Order of two Bloch levels at Γ in a base-centred orthorhombic lattice with space group Ccc2

A particle in the infinite continuum has H = −∇² + V, with

V = −4 C₁ + 6 C₂ + 3 C₃
C₁ = sin x sin y cos z
C₂ = sin x sin y sin z
C₃ = cos x cos y cos 2z

The coordinates are the phases bᵢ·r of the conventional cell's reciprocal basis, so ∇² = ∂x² + 1.5∂y² + 2∂z², with energies in units of ħ²b₁²/2m. Reciprocal vectors G = (h, j, l) have integer entries with h + j even, and |G|² = h² + 1.5j² + 2l².

At Bloch vector k = (0, 0, 0), sector A is odd under (x, y, z) → (−x, y, z + π) and (−x, −y, z). Sector B is even under (−x, y, z + π), and odd under (−x, −y, z). Bound their lowest levels, E_A and E_B, and Δ = E_B − E_A.

Bounds are rounded outwards (lower ones down, upper ones up), and each term in a sum's upper bound is rounded up. Percentages and bounds on Δ come from the printed numbers.

Term by term V ≥ −(4×1 + 6×1 + 3×1) = −13, and subdividing the cell proves V ≥ v = −7.22.

Sector A has symmetrized waves of kinetic energy 2.5, 4, 4.5, …, of which seven are needed.

function | kinetic energy t | mean square
f₁ = sin x cos y | 2.5 | 1/4
f₂ = sin 2y sin z | 8 | 1/4
f₃ = sin 2y cos z | 8 | 1/4
f₄ = cos 2x sin 2y sin z | 12 | 1/8
f₅ = cos 2x sin 2y cos z | 12 | 1/8
f₆ = sin 2x cos 2z | 12 | 1/4
f₇ = sin 2x cos 2y cos 2z | 18 | 1/8

C₁f₁ = (1/4) f₃ − (1/4) f₅
C₂f₁ = (1/4) f₂ − (1/4) f₄
C₃f₁ = (1/4) f₆ + (1/4) f₇
Vf₁ = 1.5 f₂ − f₃ − 1.5 f₄ + f₅ + 0.75 f₆ + 0.75 f₇

So f₁ has energy θ = 2.5, and squared couplings (after normalization) w₂ = 1.5² = 2.25, w₃ = 1² = 1, w₄ = 1.5²/2 = 1.125, w₅ = 1²/2 = 0.5, w₆ = 0.75² = 0.5625 and w₇ = 0.75²/2 = 0.28125. W = V − v is nonnegative with mean 7.22 in f₁, so Cauchy–Schwarz gives W ≥ |Wf₁⟩⟨Wf₁|/⟨f₁, Wf₁⟩ (Aronszajn). This rank-one term lifts the lowest level of −∇² + v from −4.72 to at least E, for any E between that and the next level, −3.22, at which Σ w/(t + v − E) ≤ 7.22²/(E + 4.72) − 7.22. At E = −3.23 the left side is 3.25/4.01 + 2.1875/8.01 + 0.28125/14.01 ≤ 0.811 + 0.274 + 0.021 = 1.106 and the right is at least 27.765, so E_A ≥ −3.23. V averages 0 in f₂, so f₁ + u f₂ has energy (2.5 + 3 u + 8 u²)/(1 + u²), and u = −0.25 gives E_A ≤ 2.12.

Sector B starts at t = 2.5, 4.5, 4.5, …, of which seven are needed.

function | t | mean square
g₁ = cos x sin y | 2.5 | 1/4
g₂ = sin 2x sin z | 6 | 1/4
g₃ = sin 2x cos z | 6 | 1/4
g₄ = sin 2x cos 2y sin z | 12 | 1/8
g₅ = sin 2x cos 2y cos z | 12 | 1/8
g₆ = sin 2y cos 2z | 14 | 1/4
g₇ = cos 2x sin 2y cos 2z | 18 | 1/8

C₁g₁ = (1/4) g₃ − (1/4) g₅
C₂g₁ = (1/4) g₂ − (1/4) g₄
C₃g₁ = (1/4) g₆ + (1/4) g₇
Vg₁ = 1.5 g₂ − g₃ − 1.5 g₄ + g₅ + 0.75 g₆ + 0.75 g₇

Here θ = 2.5, and w₂ = 1.5² = 2.25, w₃ = 1² = 1, w₄ = 1.5²/2 = 1.125, w₅ = 1²/2 = 0.5, w₆ = 0.75² = 0.5625 and w₇ = 0.75²/2 = 0.28125. Now W has mean 7.22, and E = −2.73 lies between −4.72 and −2.72. The sum is 3.25/1.51 + 1.625/7.51 + 0.5625/9.51 + 0.28125/13.51 ≤ 2.153 + 0.217 + 0.060 + 0.021 = 2.451, against 7.22²/1.99 − 7.22 ≥ 18.975, so E_B ≥ −2.73. V averages 0 in g₂, so g₁ + u g₂ has energy (2.5 + 3 u + 6 u²)/(1 + u²), and u = −0.37 gives E_B ≤ 1.95.

So far −4.85 ≤ Δ ≤ 5.18, which leaves the order open. Now let P project on a sector's n functions of least kinetic energy, listed above or not. Ritz's upper bound ignores the rest. Schur's lower bound keeps the couplings to them, but lowers V to −7.22 among them. Aronszajn's lowers W = V + 7.22 ≥ 0 to WP(PWP)⁻¹PW, and also bounds the second level, which Temple's inequality needs.

sector | n | Ritz (upper) | Schur | Aronszajn | Temple | (upper − best lower)/splitting | time
A | 1 | 2.50 | −3.23 | −3.23 | no bound | 2101% | 4 ms
A | 4 | 2.43 | −0.55 | −0.14 | no bound | 942% | 4 ms
A | 10 | 1.94 | 1.21 | 1.30 | no bound | 235% | 3 ms
A | 22 | 1.664 | 1.632 | 1.634 | −0.265 | 11% | 5 ms
A | 52 | 1.6442 | 1.6422 | 1.6422 | 1.4617 | 0.73% | 10 ms
A | 115 | 1.6426220 | 1.6426140 | 1.6426140 | 1.6410522 | 0.0029% | 30 ms
A | 256 | 1.64261494 | 1.64261492 | 1.64261491 | 1.64261247 | 7.3×10⁻⁶% | 0.1 s
B | 1 | 2.50 | −2.73 | −2.73 | no bound | 1918% | 3 ms
B | 3 | 2.50 | −2.05 | −1.59 | no bound | 1500% | 4 ms
B | 7 | 1.73 | 0.82 | 0.99 | −3.69 | 271% | 5 ms
B | 16 | 1.419 | 1.338 | 1.344 | 0.748 | 28% | 5 ms
B | 36 | 1.3738 | 1.3687 | 1.3688 | 1.2955 | 1.8% | 9 ms
B | 84 | 1.369995 | 1.369903 | 1.369904 | 1.367404 | 0.033% | 19 ms
B | 187 | 1.36991669 | 1.36991641 | 1.36991640 | 1.36990254 | 0.00010% | 73 ms

Hence −0.27269853 ≤ Δ ≤ −0.27269823, and B is lower. Among all the levels at this k (uncertified), E_A is band 5 and E_B is band 3.

First-order perturbation theory gives Δ = 0, missing the splitting. Second order gives 2.5 − 3.25/5.5 − 2.1875/9.5 − 0.28125/15.5 ≈ 1.6607 for A, which is provably too high, by about 6.6% of |Δ|. For B it gives 2.5 − 3.25/3.5 − 1.625/9.5 − 0.5625/11.5 − 0.28125/15.5 ≈ 1.3333, which is provably too low, by about 13% of |Δ|.

Against E_A ≈ 1.643, at n = 10 the Ritz value, 1.931, is 0.288 too high and the Schur bound, 1.213, is 0.430 too low. The omitted part of the state has mean kinetic energy 13 and mean potential −1.5 (uncertified), where the bound assumes −7.22. Giving every omitted function the least of their kinetic energies, 12, makes the Schur bound 1.102, which multiplies its error by 1.3. Using the floor −13 instead makes the Schur bound −1.712, which multiplies its error by 7.8.